Two equal rooms joined by one door

The hard box 0 < x < 12, 0 < y < 8 has a thin hard wall at x = 6, open for 1 < y < 4. Bound the lowest levels of the continuum −∇².

Bounds, including those on the lowest level's shift, are rounded outwards (lower ones down, upper ones up). Gaps and the shift come from the printed numbers.

Without the wall, the first levels are 13π²/576 = 0.2228 and 25π²/576 = 0.428368. With the door shut, the first is 25π²/576 = 0.428368. At energy E, the mode sin qy with q = mπ/8 has κ = √(q² − E), and with unit value at the wall and zero at both ends, its slope drops there by D = 2κ coth 6κ.

Weinstein's method lowers the levels by relaxing ψ = 0 on the wall to the single condition ∫gψ dy = 0. Take g = 1 on (0, 0.75), 6 on (0.75, 1), 12 on (4, 4.25) and 2 on (4.25, 8), so that G = ∫g sin qy dy = [1 + 5 cos(3q/4) − 6 cos(q) + 12 cos(4q) − 10 cos(17q/4) − 2 cos(8q)]/q. At E = 0.356:

m | κ | D | G | G²/D ≤
1 | 0.4492076i | −1.8773 | 8.2037 | −35.84
2 | 0.5107 | 1.026 | −4.173 | 16.98
3 | 1.016 | 2.032 | 0.826 | 0.34
4 | 1.453 | 2.906 | 2.339 | 1.89
5 | 1.8706 | 3.741 | 5.348 | 7.65
6 | 2.2794 | 4.559 | −0.602 | 0.08
7 | 2.6834 | 5.367 | −0.057 | 0.01
8 | 3.0844 | 6.169 | 2.035 | 0.68
9 | 3.4836 | 6.967 | 3.357 | 1.62
10 | 3.8814 | 7.763 | −2.064 | 0.55

The later terms add at most 5.50, for a total of at most −0.54. A negative total means that the constraint removes the one level below E, so λ₁ ≥ 0.356. From above, let ψ solve −∇²ψ = Eψ in each room. Across the door it is piecewise linear, with 0 at the ends and 4 at 1.5, 6 at 2.5 and 5 at 3.5. Its transform is F = [−8 sin(q) + 6 sin(3q/2) + 3 sin(5q/2) + 9 sin(7q/2) − 10 sin(4q)]/q². At E = 0.372:

m | κ | D | F | F²D ≤
1 | 0.46668i | −2.626 | 10.333 | −280.3
2 | 0.49482 | 0.9949 | 9.893 | 97.4
3 | 1.008 | 2.016 | 1.150 | 2.7
4 | 1.4476 | 2.895 | −4.962 | 71.3
5 | 1.8664 | 3.733 | −3.674 | 50.4
6 | 2.276 | 4.552 | −0.142 | 0.1
7 | 2.6804 | 5.361 | 0.246 | 0.4
8 | 3.082 | 6.164 | −1.216 | 9.2
9 | 3.4813 | 6.963 | −0.962 | 6.5
10 | 3.8793 | 7.759 | 0.683 | 3.7

The later terms add at most 34.4, for a total of at most −4.2. This has the sign of ∫|∇ψ|² − Eψ², so λ₁ ≤ 0.372. With several functions of each kind the sums become matrices, whose negative eigenvalues count the levels. The first row below starts afresh, with a constant g on each piece of wall and a single hat function in each door, and later rows subdivide these, most finely near the wall's tips. Levels that the first row already fixes to within 0.05% are left out.

functions g, ψ | λ₁ | λ₃ | λ₅ | λ₁'s gap/shift | time
2, 1 | 0.331 to 0.384 | 0.750 to 0.819 | 0.985 to 1.072 | 86% | 0.1 s
7, 5 | 0.3637 to 0.3692 | 0.7888 to 0.7984 | 1.032 to 1.043 | 8.9% | 0.2 s
14, 11 | 0.3659 to 0.3673 | 0.7931 to 0.7954 | 1.036 to 1.039 | 2.3% | 0.2 s
28, 23 | 0.36650 to 0.36663 | 0.7940 to 0.7943 | 1.037 to 1.038 | 0.21% | 0.4 s

The shift of λ₁ from the shut room is 0.06173 to 0.06187, and the table divides by the first. This shift is also the splitting from the lowest odd state, since that ignores the door.